How low can the lattice energy of rigid-ion Sc₂O₂Te be, over all crystal structures?

Ions are modelled as classical hard spheres with central point charges: Sc³⁺ of radius 0.75 Å, O²⁻ of radius 1.4 Å and Te²⁻ of radius 2.2 Å. Two ions that don't overlap have the energy Z_i Z_j/r, with r in Å, so the unit is e²/(4πε₀ Å), about 14.4 eV. The radii only define a model, which needn't reproduce a real compound. Bound E₀, the infimum of the Ewald energy per formula unit over all periodic arrangements with the composition Sc₂O₂Te, at any density and with any cell.

Bounds are rounded outwards (lower ones down, upper ones up), and the separate crystals' energies up. Gaps come from the printed bounds, as does the final percentage saved, which is rounded up.

Onsager spreads each charge over its ion's surface. By Newton's theorem no pair energy changes, and the total with the self-energies Z²/(2R) is a nonnegative field energy. So E₀ ≥ −(18/0.75 + 8/1.4 + 4/2.2)/2 ≈ −(24 + 5.7143 + 1.8182)/2 ≥ −15.77. Shells of like sign may overlap, since that only lowers their repulsion. So the cations' shells can grow by δ if the anions' shrink by δ. The best δ solves 18/(0.75 + δ)² = 8/(1.4 − δ)² + 4/(2.2 − δ)², and δ = 0.51 gives E₀ ≥ −(18/1.26 + 8/0.89 + 4/1.69)/2 ≈ −(14.2857 + 8.9888 + 2.3669)/2 ≥ −12.83.

The contact distances are Sc–Sc 1.5, Sc–O 2.15, Sc–Te 2.95, O–O 2.8, O–Te 3.6, Te–Te 4.4, and the radius ratios are 0.54 and 0.34. Each structure type (or its antitype) below has its free parameters tuned within a range and is shrunk until ions touch. Only the nearest shells are listed.
type | O around Sc | Te around Sc | touching, to 0.5% | volume (Å³) | E, at most
La₂O₂S (c/a = 1.5) | 1 at 2.15, 3 at 2.63 | 3 at 3.17, 3 at 5.35 | Sc–O, O–Te, Te–Te | 111 | −9.573
The first is P-3m1 with a = 4.403 and c/a = 1.498, Sc at (1/3, 2/3, 0.287), O at (1/3, 2/3, 0.613), Te at (0, 0, 0). Separate crystals, (2/3) Sc₂O₃ (corundum type, −11.621 each) + (1/3) Sc₂Te₃ (corundum type, −8.018 each), give −10.420, which is lower.
The La₂O₂S type lies 3.257 above the better smearing bound. No shells overlap in it, so all of that is field energy.

More generally, replace each pair energy by a smooth h_ij(r) that is no larger beyond contact. If the matrix of Fourier transforms ĥ_ij(k) is positive semidefinite, the sum of h over all pairs and self-pairs is a sum of squares over k, so E₀ ≥ −[2h_ScSc(0) + 2h_OO(0) + h_TeTe(0)]/2. A semidefinite program takes h_ij as a Gaussian-smoothed pair energy plus a polynomial in r² times a Gaussian, and interval arithmetic verifies it. Its dual is the relaxed optimum, a set of neighbour shells (uncertified, and counted only above 0.02 neighbours) that no crystal need have. Gaps are relative to the best lattice energy found.
method | O touching Sc | Te touching Sc | h_ScSc(0), h_OO(0), h_TeTe(0) | lower bound | gap | seconds (per Gaussian width)
ionic radii | – | – | 12.000, 2.857, 1.818 | −15.77 | 51% | –
shifted radii | – | – | 7.143, 4.494, 2.367 | −12.83 | 23% | –
degree 3 | 6.42 | 2.33 | 5.737, 4.680, 2.415 | −11.63 | 12% | 0.4
degree 7 | 5.11 | 1.83 | 5.4863, 4.4785, 2.3500 | −11.140 | 6.9% | 0.5
degree 15 | 4.94 | 1.78 | 5.4746, 4.4394, 2.3384 | −11.084 | 6.4% | 1.2
degree 23 | 4.94 | 1.77 | 5.4756, 4.4376, 2.3375 | −11.082 | 6.4% | 2.9
So −11.082 ≤ E₀ ≤ −10.420.

nearest shells | relaxed optimum | La₂O₂S type
Sc around Sc | 12.9 at 3.57, 20.6 at 5.78 | 3 at 3.79, 6 at 4.40
O around Sc | 4.94 at 2.15, 8.94 at 3.81 | 1 at 2.15, 3 at 2.63
Te around Sc | 1.77 at 2.95, 2.2 at 4.67 | 3 at 3.17, 3 at 5.35
O around O | 10 at 2.80, 10.6 at 4.26 | 3 at 2.95, 6 at 4.40
Te around O | 3.48 at 3.60, 2.69 at 5.13 | 3 at 3.60, 3 at 4.78
Te around Te | 3.01 at 5.99, 11 at 8.34 | 6 at 4.40, 2 at 6.60
Without the hard cores between like charges, the bound falls to −11.49, and the optimum has O–O pairs at 2.37 and O–Te pairs at 3.33.

So forming Sc₂O₂Te from the separate crystals above can save at most 6.4% of their lattice energy.